The hyperfine ground state of a donor with 69 nuclei

A spin 1/2, S₁, has H = Σ A S₁·I (model values, MHz) with 1 × ³¹P (I = 1/2, A = 30), 4 × ²⁹Si (I = 1/2, A = 20), 4 × ²⁹Si (I = 1/2, A = 12), 12 × ²⁹Si (I = 1/2, A = 10), 24 × ²⁹Si (I = 1/2, A = 8) and 24 × ²⁹Si (I = 1/2, A = 4). Bound the lowest energy E₀.

Bounds are rounded outwards (lower ones down, upper ones up), term by term in the sums for δ. Errors come from the printed bounds.

E₀ is at least the sum of the minima of H's parts, and for spins a ≤ b a dot product lies between −a(b+1) and ab. Nucleus by nucleus, E₀ ≥ −30×(1/2)×(1/2 + 1) − 4×20×(1/2)×(1/2 + 1) − 4×12×(1/2)×(1/2 + 1) − 12×10×(1/2)×(1/2 + 1) − 24×8×(1/2)×(1/2 + 1) − 24×4×(1/2)×(1/2 + 1) = −424.5.

Call the groups' total spins S₂ to S₇. A star of bonds has no sign problem, so by Perron–Frobenius the ground state has each at its largest size, K = 1/2 for S₂, 4×1/2 = 2 for S₃, 4×1/2 = 2 for S₄, 12×1/2 = 6 for S₅, 24×1/2 = 12 for S₆ and 24×1/2 = 12 for S₇. Lieb–Mattis gives its total spin, S = |1/2 + 2 + 2 + 6 + 12 + 12 − 1/2| = 34. The collinear state gives E₀ ≤ −(1/2)×(30×1/2 + 20×2 + 12×2 + 10×6 + 8×12 + 4×12) = −141.5, and group by group E₀ ≥ −30×(1/2)×(1/2 + 1) − 20×(1/2)×(2 + 1) − 12×(1/2)×(2 + 1) − 10×(1/2)×(6 + 1) − 8×(1/2)×(12 + 1) − 4×(1/2)×(12 + 1) = −183.5.

Slice the couplings into nested layers, each with one coupling to a sum of spins S(…):
  10 S₁·S₂ ≥ −10×(1/2)×(1/2 + 1) = −7.5
  8 S₁·S(2,3) ≥ −8×(1/2)×(5/2 + 1) = −14
  2 S₁·S(2,3,4) ≥ −2×(1/2)×(9/2 + 1) = −5.5
  2 S₁·S(2,3,4,5) ≥ −2×(1/2)×(21/2 + 1) = −11.5
  4 S₁·S(2…6) ≥ −4×(1/2)×(45/2 + 1) = −47
  4 S₁·S(2…7) ≥ −4×(1/2)×(69/2 + 1) = −71
So E₀ ≥ −156.5.

For spin 1/2 and A > 0 the ground state has every group up and the central spin down, mixed with single flip-flops. Its energy is −ΣAK/2 − δ, where the secular equation reads δ = Σ A²K/(2ΣAK + 2δ − A). Here 2ΣAK = 566 and A²K = 30²×1/2 = 450, 20²×2 = 800, 12²×2 = 288, 10²×6 = 600, 8²×12 = 768, 4²×12 = 192. The right side falls with δ, so upper and lower bounds alternate, starting from half the largest A:
  δ ≤ 15 gives δ ≥ 450/566 + 800/576 + 288/584 + 600/586 + 768/588 + 192/592 ≥ 0.795 + 1.388 + 0.493 + 1.023 + 1.306 + 0.324 = 5.329
  δ ≥ 5.329 gives δ ≤ 450/546.658 + 800/556.658 + 288/564.658 + 600/566.658 + 768/568.658 + 192/572.658 ≤ 0.824 + 1.438 + 0.511 + 1.059 + 1.351 + 0.336 = 5.519
  δ ≤ 5.519 gives δ ≥ 450/547.038 + 800/557.038 + 288/565.038 + 600/567.038 + 768/569.038 + 192/573.038 ≥ 0.8226 + 1.4361 + 0.5097 + 1.0581 + 1.3496 + 0.335 = 5.5111
  δ ≥ 5.5111 gives δ ≤ 450/547.0222 + 800/557.0222 + 288/565.0222 + 600/567.0222 + 768/569.0222 + 192/573.0222 ≤ 0.8227 + 1.4363 + 0.5098 + 1.0582 + 1.3497 + 0.3351 = 5.5118
So E₀ ≥ −(566/4 + 5.5118) = −147.0118, and E₀ ≤ −147.0111.

From above, couple spins of sizes a and b to c (a ⊗ b → c), step by step. In a coupled state Sᵢ acts as gᵢS(X) (projection theorem), with g = 1 at first. Joining X to Y adds the energy G times the product S(X)·S(Y), where G = Σ A gᵢgⱼ over the bonds between them:
  Align S(2…6) to 45/2: g = 1/45 for spin 1/2, 4/45 for spin 2, 4/15 for spin 6 and 8/15 for spin 12.
  S₁ with S(2…6), 1/2 ⊗ 45/2 → 22: product (506 − 0.75 − 528.75)/2 = −11.75, G = 30×(1/45) + 20×(4/45) + 12×(4/45) + 10×(4/15) + 8×(8/15) = 94/9, energy −2209/18; g scales by (0.75 − 11.75)/506 = −1/46 and 47/46.
  S(1…6) with S₇, 22 ⊗ 12 → 34: product (1190 − 506 − 156)/2 = 264, G = 4×(−1/46) = −2/23, energy −528/23.
So E₀ ≤ −2209/18 − 528/23 < −145.67, with S = 34.

Diagonalizing 7 states certifies −147.0115 ≤ E₀ ≤ −147.0114 MHz. Measured from the upper end, and relative to the 5.5114 that it gains below the collinear state, the errors are 5035% for nuclei, 662% for groups, 172% for layers, <0.01% for δ's lower bound on E₀ and 24% for the coupled state. At total Sᶻ = 34, ⟨Sᶻ⟩ ≈ −0.481 for S₁, 0.497 for S₂, 1.995 for S₃, 1.998 for S₄, 5.996 for S₅, 11.995 for S₆ and 11.999 for S₇, which add up to it apart from rounding.